A two-dimensional donor in a disc with a magnetic field, a flux line and a Neumann wall: Temple and Lehmann bounds

In effective atomic units, H = ½(−i∇ + A)² − 1/r acts in the 2D continuum region r < 2, with ∂ψ/∂r = 0 at r = 2. The vector potential A_φ = 0.25r + (1/3)/r describes a uniform field B = 0.5 and a line of 1/3 flux quanta at the centre. States go as e^(imφ). The wave function is regular at r = 0. Enclose E, the lowest level with m = 0. Levels are counted within that sector.

Bounds, including intermediate ones, are rounded outwards (lower ones down, upper ones up). Gaps and percentages come from the printed numbers.

If E < ρ ≤ E₂, the second level, then (H − E)(H − ρ) ≥ 0. That gives Temple's E ≥ ⟨H⟩ − variance/(ρ − ⟨H⟩) whenever ⟨H⟩ < ρ. Here ½(m/r + A_φ)² = (1/18)/r² + 1/12 + 0.03125r², so the kinetic energy has angular momentum 1/3. A polynomial with one node whose local energy Hψ/ψ is proved to exceed 0.87 shows that E₂ does too. Rounding down, take ρ = 0.8.

Put r = 2x and write the radial function as r^(1/3) f(x). On 0 < x < 1,
  Hf = [−3x f″ − 5f′ − (12 − 2x − 3x³)f]/(24x).
The measure is x^(5/3) dx, and f needs f′(1) = −(1/3)f(1). The first three basis functions are
  f₁ = 4 − x,  Hf₁ = −(43/24)/x + 5/6 − (1/12)x + ½x² − (1/8)x³
  f₂ = 7x − 4x²,  Hf₂ = −(35/24)/x − 5/6 + (31/12)x − (1/3)x² + (7/8)x³ − ½x⁴
  f₃ = 10x² − 7x³,  Hf₃ = −20/3 + (37/8)x + (13/3)x² − (7/12)x³ + (5/4)x⁴ − (7/8)x⁵
i, j | ⟨fᵢ, fⱼ⟩ | ⟨fᵢ, Hfⱼ⟩ | ⟨Hfᵢ, Hfⱼ⟩
1, 1 | 621/154 | −201699/83776 | ≈3.12001280
1, 2 | 8937/2618 | −16248321/9634240 | ≈2.63772610
2, 2 | 513/170 | −11814687/11385920 | ≈2.33902433
1, 3 | 6939/2380 | −39787983/31311280 | ≈1.72980992
2, 3 | 20763/7820 | ≈−0.675684426 | ≈1.69574454
3, 3 | 1431/598 | ≈−0.284961306 | ≈1.91023428

Alone, f₁ has ⟨H⟩ = −22411/37536 ≈ −0.597 and variance 0.4173. Subtracting 0.4173/1.397 ≈ 0.299 gives E ≥ −0.896.
The 2×2 secular equation ε² − 0.125816ε − 0.671492 ≈ 0 has roots −0.75894 and 0.88477 (rounded up), so E ≤ −0.75894. Lehmann's vector, which maximizes the Temple bound, is near
  f = 2f₁ − f₂ = 8 − 9x + 4x²,
  Hf = −(17/8)/x + 5/2 − (11/4)x + (4/3)x² − (9/8)x³ + ½x⁴,
with ⟨H⟩ ≈ −0.7140 and variance 0.2672. Subtracting 0.2672/1.514 ≈ 0.1765 gives E ≥ −0.891.
The 3×3 secular equation ε³ − 5.79525ε² − 0.0781236ε + 3.84771 ≈ 0 has roots −0.77144, 0.87655 and 5.6902 (rounded up), so E ≤ −0.77144. Lehmann's vector is near
  f = 6f₁ − 7f₂ + 2f₃ = 24 − 55x + 48x² − 14x³,
  Hf = −(13/24)/x − 5/2 − (28/3)x + 14x² − (193/24)x³ + 6x⁴ − (7/4)x⁵,
with ⟨H⟩ ≈ −0.74602 and variance 0.05627. Subtracting 0.05627/1.546 ≈ 0.03640 gives E ≥ −0.7825.

More polynomials close the gap, which is given relative to Δ = E₂ − E ≈ 1.65:
functions | Ritz upper | Temple with Ritz's vector | Lehmann lower | gap/Δ | seconds
1 | −0.59 | −0.90 | −0.90 | 0.19 | 0.001
2 | −0.75 | −0.90 | −0.90 | 0.091 | 0.002
3 | −0.771 | −0.792 | −0.782 | 0.0067 | 0.003
4 | −0.77227 | −0.77307 | −0.77268 | 2.5e-4 | 0.004
6 | −0.77229162 | −0.77229214 | −0.77229183 | 1.3e-7 | 0.007
8 | −0.772291625678 | −0.772291625793 | −0.772291625717 | 2.4e-11 | 0.01

At ρ = 0.8, raising the lower bound from −0.782 to −0.772291625717 closes 88% of the 3-function gap.

The sector's lowest level of H + gr² is concave in g, with slope ⟨r²⟩. Local-energy bounds put it above −0.75780 at g = 0.01, above −0.78695 at g = −0.01 and below −0.77229 at g = 0. The two chords give 1.449 ≤ ⟨r²⟩ ≤ 1.466.